The magnetization curve of a spin-(½, ½, 2, ½) Heisenberg strip with four sites, one square and two pendant spins per cell

Each cell n ∈ ℤ has spins aₙ, bₙ, cₙ and dₙ of lengths ½, ½, 2 and ½ (ħ = 1), and

H = H₀ − h Sᶻ_total, with H₀ = Σₙ [aₙ·bₙ + aₙ·aₙ₊₁ + bₙ·cₙ + bₙ·dₙ + bₙ·bₙ₊₁].

Bound M, the ground state's Sᶻ per cell, for h ≥ 0.

Bounds on energies, M and h are rounded outwards (lower ones down, upper ones up). Widths come from the printed bounds.

Let e(h) be the ground-state energy per cell. At h = 2.5, the translates of

K = 0.5 a₁·b₁ + 0.5 a₂·b₂ + a₁·a₂ + b₁·c₁ + b₁·d₁ + b₁·b₂ − 1.25 aᶻ₁ − 1.25 aᶻ₂ − 2.75 bᶻ₁ + 0.25 bᶻ₂ − 2.5 cᶻ₁ − 2.5 dᶻ₁

add up to H. The lowest sectors of K begin at −7.473 for total Sᶻ = 3/2 (26 states), −8.210 for 5/2 (16), −8.227 for 7/2 (6) and −6.75 for 9/2 (1). So e(2.5) ≥ −8.227.

Below, L ≤ e comes in the same way from clusters of up to nine spins, with optimized weights. These are separate certificates, which are not printed, and L(2.5) = −8.14 improves on the bound from K. A matrix-product state with ⟨H₀⟩ ≤ ε and magnetization m (both rounded safely) gives e ≤ U = ε − hm, rounded up. Reversing all spins shows that M ≥ 0 for h > 0. A ground state at h is a trial state at h′, so (h′ − h)M ≤ U(h) − L(h′), and the best h′ on each side gives the last column. A cluster certificate proves M = 3.5 for h > 5.346.

h | ε | m | U | L | proved M
0 | −2.5438 | 0 | −2.5438 | −2.664 | within ±1.68
0.5 | −2.2399 | 2.0674 | −3.2736 | −3.381 | 1.21 to 2.33
1 | −2.1172 | 2.233 | −4.3502 | −4.466 | 1.93 to 2.50
1.5 | −1.7781 | 2.5 | −5.5281 | −5.596 | 2.14 to 2.62
2 | −1.7781 | 2.5 | −6.7781 | −6.841 | 2.36 to 2.73
2.5 | −1.3435 | 2.6846 | −8.055 | −8.14 | 2.45 to 2.92
3 | −0.8596 | 2.8621 | −9.4459 | −9.533 | 2.61 to 3.04
3.5 | −0.5121 | 2.9695 | −10.9053 | −10.974 | 2.76 to 3.14
4 | −0.2038 | 3.0518 | −12.411 | −12.478 | 2.87 to 3.21
4.5 | 0.1729 | 3.1403 | −13.9584 | −14.04 | 2.98 to 3.30
5 | 0.7454 | 3.2603 | −15.5561 | −15.619 | 3.07 to 3.39
5.5 | 2 | 3.5 | −17.25 | −17.25 | 3.5

The trial states stay at m ≈ 5/2 (5/7 of saturation) from h = 1.5 to 2, but with U − L up to 0.0679 there, M is held only loosely. The trial state at h = 1.5 has, averaged over n, ⟨aᶻₙ⟩ = 0.350, ⟨bᶻₙ⟩ = −0.217, ⟨cᶻₙ⟩ = 1.894, ⟨dᶻₙ⟩ = 0.473, ⟨aₙ·bₙ⟩ = −0.423, ⟨aₙ·aₙ₊₁⟩ = 0.012, ⟨bₙ·cₙ⟩ = −1.021, ⟨bₙ·dₙ⟩ = −0.255 and ⟨bₙ·bₙ₊₁⟩ = −0.091.

At h = 2, the rows 1.5 and 2.5 give (−5.596 + 6.7781)/0.5 ≤ M ≤ (−6.7781 + 8.14)/0.5. That interval depends on the cluster (a run of sites in the order a₁, b₁, c₁, d₁, a₂, …) as follows. The row a₁…b₂ beats the −8.227 of K on the same cluster, because K has simple weights in place of the optimal ones.

best of up to three clusters of each length, by the sum of both L | L(1.5) | L(2.5) | M(2) | width, as a part of saturation | time
a₁…b₂ | −5.705 | −8.223 | 2.14 to 2.89 | 21% | 0.1 s
a₁…c₂ | −5.681 | −8.183 | 2.19 to 2.81 | 18% | 0.2 s
a₁…d₂ | −5.665 | −8.173 | 2.22 to 2.79 | 16% | 0.2 s
first table (up to 9 spins) | −5.596 | −8.14 | 2.36 to 2.73 | 11% | 0.8 s

The rounded table can't prove an exactly flat plateau, but it limits how wide one can be. A state of magnetization M has ⟨H₀⟩ ≥ L + hM for every row of the first table. To be a ground state it must lie at or below every trial energy, which is possible only between the fields listed here for chosen values of M.

M | ⟨H₀⟩ ≥ | lowest h | highest h
1/2 | −2.664 | 0 | (−2.2399 + 2.664)/(2.0674 − 0.5) ≤ 0.28
3/2 | −2.631 | 0 | (−2.2399 + 2.631)/(2.0674 − 1.5) ≤ 0.69
5/2 | −1.841 | (−1.841 + 2.1172)/(2.5 − 2.233) ≥ 1.03 | (−1.3435 + 1.841)/(2.6846 − 2.5) ≤ 2.70